Free energy of a lattice gas with plaquette interactions

Each site of the infinite square lattice is empty (0) or occupied (1). Every 2×2 block has Boltzmann weight 1 with no particle or just an adjacent pair; 2 with just a diagonal pair, three particles or four particles; and is otherwise forbidden. Bound κ = lim Z^(1/N), where Z sums these weights on a rectangle of N sites with free boundaries. The free energy per site is −kT ln κ.

Bounds are rounded outwards (lower ones down, upper ones up). Gaps and percentages come from the printed numbers.

Let λₙ and μₙ be the growth factors of Z per row on an open strip and on a cylinder, with rows of n sites. Building Z column by column instead uses a matrix S that is symmetric, because the weights are mirror symmetric. Rayleigh's principle for S, with half of a strip as trial vector, gives κ^(n−m) ≥ λₙ/λₘ for odd m < n, and tr Sⁿ gives κⁿ ≤ μₙ for even n (Calkin–Wilf).

Each growth factor is the top eigenvalue of a transfer matrix T. Rows equivalent under spatial symmetry form one class. Entry (i, j) sums the weights of all rows of class j that can follow one of class i. Rows that are forbidden, or that nothing can follow, are left out.

Strip of 1, on 0, 1: T = [1 1; 1 1], so λ₁ = 2.
Strip of 2, on 00, 01, 11: T = [1 0 1; 0 3 2; 1 4 2] has the characteristic factor x³ − 6x² + 2x + 5, so λ₂ ≈ 5.4669.
Cylinder of 2, joined both ways round, on 00, 01, 11: T = [1 0 1; 0 5 4; 1 8 4] has the characteristic factor x³ − 10x² − 4x + 17, so μ₂ ≈ 10.229.
Strip of 3, on 000, 001, 010, 011, 101, 111: T = [1 0 0 0 0 1; 0 1 0 2 0 2; 0 0 1 4 4 4; 0 2 2 6 4 4; 0 0 4 8 1 4; 1 4 4 8 4 4] maps (5, 18, 52, 65, 65, 81) to (86, 310, 896, 1114, 1117, 1389), so 1114/65 ≤ λ₃ ≤ 896/52. Numerically, λ₃ ≈ 17.163.
Cylinder of 3, on 000, 001, 011, 111: T = [1 0 0 1; 0 1 4 4; 0 4 18 8; 1 12 24 8] maps (10, 71, 222, 286) to (296, 2103, 6568, 8478), so 6568/222 ≤ μ₃ ≤ 8478/286. Numerically, μ₃ ≈ 29.607.
Strip of 4, on 0000, 0001, 0010, 0011, 0101, 0110, 0111, 1001, 1011, 1111: T = [1 0 0 0 0 0 0 0 0 1; 0 1 0 0 0 0 2 0 0 2; 0 0 1 2 0 0 2 0 4 4; 0 0 2 4 0 0 4 0 4 4; 0 0 0 0 9 4 12 0 10 8; 0 0 0 0 8 2 8 4 16 8; 0 2 2 4 12 4 12 4 16 8; 0 0 0 0 0 4 8 1 0 4; 0 0 4 4 10 8 16 0 10 8; 1 4 8 8 16 8 16 4 16 8] maps (5, 18, 46, 57, 166, 169, 210, 65, 205, 261) to (266, 960, 2444, 3024, 8828, 8974, 11172, 3465, 10922, 13897), so 3024/57 ≤ λ₄ ≤ 960/18. Numerically, λ₄ ≈ 53.215.
Cylinder of 4, on 0000, 0001, 0011, 0101, 0111, 1111: T = [1 0 0 0 0 1; 0 1 0 0 4 4; 0 0 6 0 16 8; 0 0 0 17 40 16; 0 4 16 20 52 16; 1 16 32 32 64 16] maps (1, 7, 21, 56, 70, 91) to (92, 651, 1974, 5208, 6580, 8513), so 92 ≤ μ₄ ≤ 6580/70. Numerically, μ₄ ≈ 93.719.

Each eigenvalue lies between a Rayleigh quotient and the largest ratio (Tv)ᵢ/vᵢ of a positive vector (Collatz–Wielandt), and what follows uses those enclosures unrounded, or the exact values. The table skips some odd n, takes the best m, and gives the least gap so far in ln κ over the estimated entropy, Δ ≈ 0.485 per site.
n | m | κ ≥ | κ ≤ | gap/Δ | time
2 | 1 | 2.7334 | 3.1983 | 32% | <0.01 s
3 | 1 | 2.9294 | – | 18% | <0.01 s
4 | 3 | 3.1004 | 3.1115 | 0.74% | <0.01 s
5 | 3 | 3.1049 | – | 0.44% | <0.01 s
6 | 5 | 3.10814 | 3.10851 | 0.025% | <0.01 s
8 | 7 | 3.108336 | 3.108354 | 0.0012% | <0.01 s
10 | 9 | 3.10834174 | 3.10834275 | 6.7×10⁻⁵% | <0.01 s
12 | 11 | 3.108341889 | 3.108341963 | 4.9×10⁻⁶% | 0.03 s
14 | 13 | 3.1083418934 | 3.1083418995 | 4.0×10⁻⁷% | 0.1 s

Parity matters here: λ₃/λ₂ = 3.140 exceeds κ and μ₃^(1/3) = 3.094 is below κ. In ln κ, the row n = 4 lies 0.53% of Δ below the best lower bound and 0.21% above the best upper one, whereas the naive λ₄^(1/4) = 2.701 lies 29% below the lower.

Altogether 1.1340894307 ≤ ln κ ≤ 1.1340894328. Averaging each interaction independently, like Pauling, gives κ ≈ 2 × 19/16 = 2.3750, whose logarithm lies 55% of Δ below the lower bound.